Rydberg blockade on a 9-site fragment of the face-centred cubic lattice, at detuning Δ = 0

Among 9 atoms, the blockaded pairs are 1–4, 1–5, 1–7, 2–3, 2–5, 2–6, 3–5, 3–6, 3–9, 4–7, 4–8, 5–7, 5–8, 5–9, 6–9, 7–8. No such pair may be doubly excited. In units of half the Rabi frequency, H = −Σ σˣᵢ − Δk on the allowed configurations, where k counts excited atoms and Δ = 0. Bound the lowest energy E₀.

Bounds, including those on Hψ/ψ, ⟨k⟩ and the cliques' levels, are rounded outwards (lower ones down, upper ones up). Widths come from the printed bounds.

Keeping the blockade only inside the cliques {1,5,7}, {2}, {3,6,9}, {4,8} enlarges the space, which can only lower the energy. Each clique is then a superatom whose drive grows as √size, with lowest level −√3 > −1.733, −√2 > −1.415 and −√1 = −1, so E₀ ≥ −2×1.733 − 1.415 − 1 = −5.881.

Off-diagonal elements are ≤ 0, so E₀ ≥ min Hψ/ψ for any ψ > 0 (Barta). The N(k) configurations with k excitations leave at most F(k) atoms free to be excited. Take ψ = 0.67ᵏ. Then Hψ/ψ (last column) is lowest for an excited set that leaves the most free:
k | N | such a set | its free atoms | F | −k/0.67 − 0.67F ≥
0 | 1 | {} | {1…9} | 9 | −6.03
1 | 9 | {1} | {2,3,6,8,9} | 5 | −4.85
2 | 20 | {1,8} | {2,3,6,9} | 4 | −5.67
3 | 9 | {1,2,8} | {9} | 1 | −5.15
4 | 1 | {1,2,8,9} | {} | 0 | −5.98
So this ψ gives E₀ ≥ −6.03. From above, ψ = 0.55ᵏ weights the rows by N×0.3025ᵏ ≈ 1, 2.72, 1.83, 0.249, 0.00837. The unrounded weights give ⟨k⟩ ≥ 1.232, so E₀ ≤ −(2/0.55)⟨k⟩ ≤ −4.48.

Now let ψ be any function of k. Barta gives E₀ ≥ −5.35 if every ratio r(k) = ψ(k+1)/ψ(k) has F(k)r(k) ≤ 5.35 − k/r(k−1). Rounding each down:
  r(0) = 5.35/9 → 0.594
  r(1) = (5.35 − 1/0.594)/5 → 0.733
  r(2) = (5.35 − 2/0.733)/4 → 0.655
  r(3) = (5.35 − 3/0.655)/1 → 0.769
and finally 5.35 − 4/0.769 ≈ 0.15 ≥ 0. This is a tridiagonal eigenproblem with squared off-diagonals (k+1)F(k) = 9, 10, 12, 4. Rayleigh's upper bound replaces F(k) by its mean (k+1)N(k+1)/N(k), giving 9, 2²×20/9 ≈ 8.89, 3²×9/20 ≈ 4.05, 4²×1/9 ≈ 1.78.

Or each excited atom brings its own factor:
atoms | neighbours | factor | true occupation ≈
1, 2, 8, 9 | 1: {4,5,7} | 0.74 | 0.28
4, 6 | 4: {1,7,8} | 0.56 | 0.09
3, 7 | 3: {2,5,6,9} | 0.37 | 0.07
5 | 5: {1,2,3,7,8,9} | 0.56 | 0.03
Of the 40 configurations, none is worse than the first of these three:
  {3,7} excited, none free: −2/0.37 ≥ −5.406
  {1,3,8} excited, none free: −2/0.74 − 1/0.37 ≥ −5.406
  {1,2,8,9} excited, none free: −4/0.74 ≥ −5.406
So E₀ ≥ −5.406, against −6.03 with one factor.

Barta's and Rayleigh's bounds, each optimized separately, with parameters counted after symmetry and widths relative to the 4.647 that driving provably gains:
  ψ(k), from the two tridiagonal eigenvalues (4 parameters): [−5.3439, −4.5127], 18%
  a factor per excited atom (4 parameters): [−5.3852, −4.6193], 16%
  × a function of k (7 parameters): [−5.0753, −4.6300], 9.6%
  × a factor per free atom (10 parameters): [−4.6728, −4.6467], 0.56%
  × second-neighbour pair factors (13 parameters): [−4.6695, −4.6468], 0.49%
  eigenvector (all 40 configurations): [−4.6471, −4.6470]

Elsewhere ψ(k) gives [−1.89, −1.83] at Δ = −4, [−10.25, −8.97] at Δ = 2 and [−80.21, −80.08] at Δ = 20. For large Δ the ends approach −4Δ − 4/Δ and −4Δ − 1.78/Δ.